Temple and Schur bounds for Fe₄ as a sulfide-bridged cubane

Sites 1, 2 are Fe²⁺ (s = 2); sites 3, 4 are Fe³⁺ (s = 5/2). H = Σ J Sᵢ·Sⱼ over 6 bonds (model values, cm⁻¹):
J = 200 on 1–3, 1–4, 2–4, 3–4
J = 150 on 2–3
J = 50 on 1–2
Bound E(S), the lowest energy of total spin S, and find the ground state's spin.

Bounds are rounded outwards (lower ones down, upper ones up), and the squared elements w and the terms of Schur's sum are rounded up. Errors and differences come from the printed numbers.

With S(…) summing spins, H is H₀ = 50 S₁·S₂ + 200 S(1,2)·S₄ + 200 S(1,2,4)·S₃ plus V = −50 S₂·S₃. If S(1,2) and S(1,2,4) have spins a and b, H₀ has Kambe's levels ε = −75 a(a+1) + 100 S(S+1) − 2050. Also −50 S₂·S₃ ≥ −50×2×(5/2) = −250.

By Weyl, a sector's nth level is at least its nth ε − 250; ρ is this bound for n = 2. Its first Kambe state has ⟨H⟩ = η ≥ E, where each bond of V adds J × projection factors × the dot product of the groups it joins. V's squared elements w to other states follow from 6j symbols, and only nonzero ones are listed. Temple gives E ≥ η − Σw/(ρ − η) if η < ρ. The Schur complement gives E ≥ L if L < ρ and Σ w/(ε − 250 − L) ≤ η − L.

S = 0, 5 multiplets: (a, b) = (4, 5/2) at ε = −3550, (3, 5/2) at −2950, (2, 5/2) at −2500, (1, 5/2) at −2200, …
  η = −3550 − 50×(4/7)×(−35/4) = −3300, and ρ = −3200.
  To (3, 5/2) at −2950: w = 50²×20/7 < 7142.9
  Temple: E ≥ −3300 − 7142.9/100 ≥ −3371.5.
  Schur: L = −3348.2 works, as 7142.9/148.2 ≤ 48.198 ≤ 48.2.

S = 1, 13 multiplets: (a, b) = (4, 3/2) at ε = −3350, (4, 5/2) at −3350, (4, 7/2) at −3350, (3, 3/2) at −2750, …
  η = −3350 − 50×(−21/4) = −3087.5. The lowest ε is degenerate, so Weyl's E ≥ −3600 stands.

S = 2, 18 multiplets: (a, b) = (4, 3/2) at ε = −2950, (4, 5/2) at −2950, (4, 7/2) at −2950, (4, 9/2) at −2950, …
  η = −2950 − 50×(−13/4) = −2787.5. The lowest ε is degenerate, so Weyl's E ≥ −3200 stands.

Diagonalization certifies −3314.4487 ≤ E(0) ≤ −3314.4486. Errors from that upper end, relative to η − E ≈ −3300 + 3314.4486 = 14.4486, with Schur and Ritz keeping the lowest Kambe states exactly:
  Weyl: ≥ −3800 (3361%)
  Temple: ≥ −3371.5 (395%)
  1 state: ≥ −3348.2 (234%), ≤ −3300 (100%)
  2 states: ≥ −3314.76 (2.2%), ≤ −3313.89 (3.9%)
  3 states: ≥ −3314.4534 (0.033%), ≤ −3314.432 (0.11%)
With the true second level, about −2832.76, in place of ρ, Temple's formula would give −3300 − 7142.9/467.24 ≈ −3315.29, an error of 5.8%.

For other spins Weyl gives E(3) ≥ −2600 from (4, 3/2), E(4) ≥ −1800 from (4, 3/2), E(5) ≥ −800 from (4, 5/2), and no less for the rest. That leaves S = 0 and 1 open. With every sector diagonalized, E(0) ≤ −3314.4486 and any other spin has E ≥ −3209.78, so 0 is lowest, by at least 104.6686 cm⁻¹.